Barta bounds for the 4fφ level of FHe¹⁰⁺ at R = 3

An electron in ℝ³ has H = −½Δ − 9/r_A − 2/r_B in atomic units, with A and B fixed 3 apart. With ξ = (r_A+r_B)/3 and η = (r_B−r_A)/3, 4fφ is ρ³e^(3iφ)f(ξ)g(η), in cylindrical ρ and φ, where f has no node and g has no node. We enclose its energy E without any integral.

Bounds are rounded outwards (lower ones down, upper ones up). Gaps come from the printed bounds.

The atomic ψ = ρ³e^(3iφ)exp(−(9/4)r_A) has Hψ/ψ = −81/32 − 2/r_B, which has no floor. With both cusps, ρ³e^(3iφ)exp(−(9/4)r_A − (1/2)r_B) has Hψ/ψ = −85/32 − (9/8)cos θ, where AB subtends θ at the electron, so −121/32 ≤ E ≤ −49/32.

For E = −(2/9)p², 2r_Ar_B(H−E) acts on fg as the sum of
X = −(ξ²−1)∂² − 8ξ∂ + p²(ξ²−1) − 33ξ and Y = −(1−η²)∂² + 8η∂ + p²(1−η²) − 21η.
X's lowest eigenvalue α and Y's lowest β grow with p and cancel at 4fφ, so α + β ≥ 0 at some p proves E ≥ −(2/9)p². By Barta's inequality they lie within the ranges of Xf/f and Yg/g for positive trial functions.

From below, take p = 3.77, t = (ξ−1)/(ξ+1) in [0,1), and f = (ξ+1)^(0.38) e^(−3.77ξ)h(t). Then Xf/f has the term (7.54×4.38 − 33)ξ ≥ 0.0252, and the rest is −4.3852 − 1.2844t − [t(1−t)²h″ + (4 − 16.32t − 2.76t²)h′]/h. Put h = exp(∫v dt) with v = 0.1. That makes the rest
−4.7852 + 0.3376t + 0.296t² − 0.01t³,
which runs from −4.7852 at t = 0 to −4.1616 at 1. Adding the ξ term's 0.0252, α ≥ −4.760.
Put g = exp(∫v dη) with v = 2.7 + 0.7η. Then Yg/g = 14.2129 − 21η − 14.2129η² − (1−η²)(7.99 + 3.78η + 0.49η²) + 8η(2.7 + 0.7η)
= 6.2229 − 3.18η − 1.1129η² + 3.78η³ + 0.49η⁴,
whose turning and end values are 5.0000 at η = −1, 7.1043 at −0.46, 4.7942 at 0.60 and 6.2000 at 1. So β ≥ 4.794, α + β ≥ 0.034, and E ≥ −(2/9)(3.77)² ≥ −3.159. Here and below, coefficients are shown rounded, but each step and value uses the exact ones.

From above, take p = 3.73, and f = (ξ+1)^(0.42) e^(−3.73ξ)h(t). Then Xf/f has the term (7.46×4.42 − 33)ξ ≤ −0.0268, and the rest is −4.8132 − 1.4364t − [t(1−t)²h″ + (4 − 16.08t − 2.84t²)h′]/h. Put h = exp(∫v dt) with v = 0.08. That makes the rest
−5.1332 − 0.1564t + 0.24t² − 0.0064t³,
whose turning and end values are −5.1332 at t = 0, −5.1589 at 0.33 and −5.0560 at 1. Adding the ξ term's −0.0268, α ≤ −5.082.
Put g = exp(∫v dη) with v = 3.01 + 0.24η. Then Yg/g = 13.9129 − 21η − 13.9129η² − (1−η²)(9.3001 + 1.4448η + 0.0576η²) + 8η(3.01 + 0.24η)
= 4.6128 + 1.6352η − 2.7504η² + 1.4448η³ + 0.0576η⁴,
whose turning and end values are −1.1600 at η = −1, 4.9270 at 0.50, 4.9191 at 0.71 and 5.0000 at 1. So β ≤ 5.000, α + β ≤ −0.082, and E ≤ −(2/9)(3.73)² ≤ −3.091.

At p = 3.77, α's floor −4.760 becomes −5.65 without the coefficient 0.1. At p = 3.77, β's floor 4.794 becomes −15.40 without the coefficient 2.7 and −0.60 without the coefficient 0.7. Without (ξ+1)^(0.38), Xf/f would fall like −2.84ξ and give no bound.

Tuning p and the polynomials in the two exponents, of the listed degrees in t and η, gives these bounds on E. It starts from a fit to the finite-difference results below. The slack is how far the floors lie under α and β at the true p.
degrees | lower | upper | gap/(−E) | slack under α, β | time
0, 0 | −8.29 | −1.53 | 217% | 1, 26 | 2 ms
0, 1 | −3.79 | −3.06 | 23% | 1, 5 | 20 ms
1, 2 | −3.144 | −3.111 | 1.1% | 0.002, 0.3 | 50 ms
1, 3 | −3.1231 | −3.1151 | 0.26% | 0.002, 0.05 | 50 ms
2, 4 | −3.11903 | −3.11866 | 0.012% | 0.0001, 0.003 | 60 ms
3, 6 | −3.1187633 | −3.1187605 | 9.0×10⁻⁵% | <10⁻⁶, 5×10⁻⁶ | 90 ms

Finite differences, uncertified, give E ≈ −3.11876 and α = −β ≈ −4.974. At degree 2, the best Yg/g touches its floor at −1.00 (weight 0.05) and 0.57 (weight 0.95), the weights being the Lagrange multipliers of the search for the highest floor. As a distribution these have ⟨η⟩ = 0.49 and ⟨η²⟩ = 0.36, against the true 0.52 and 0.33.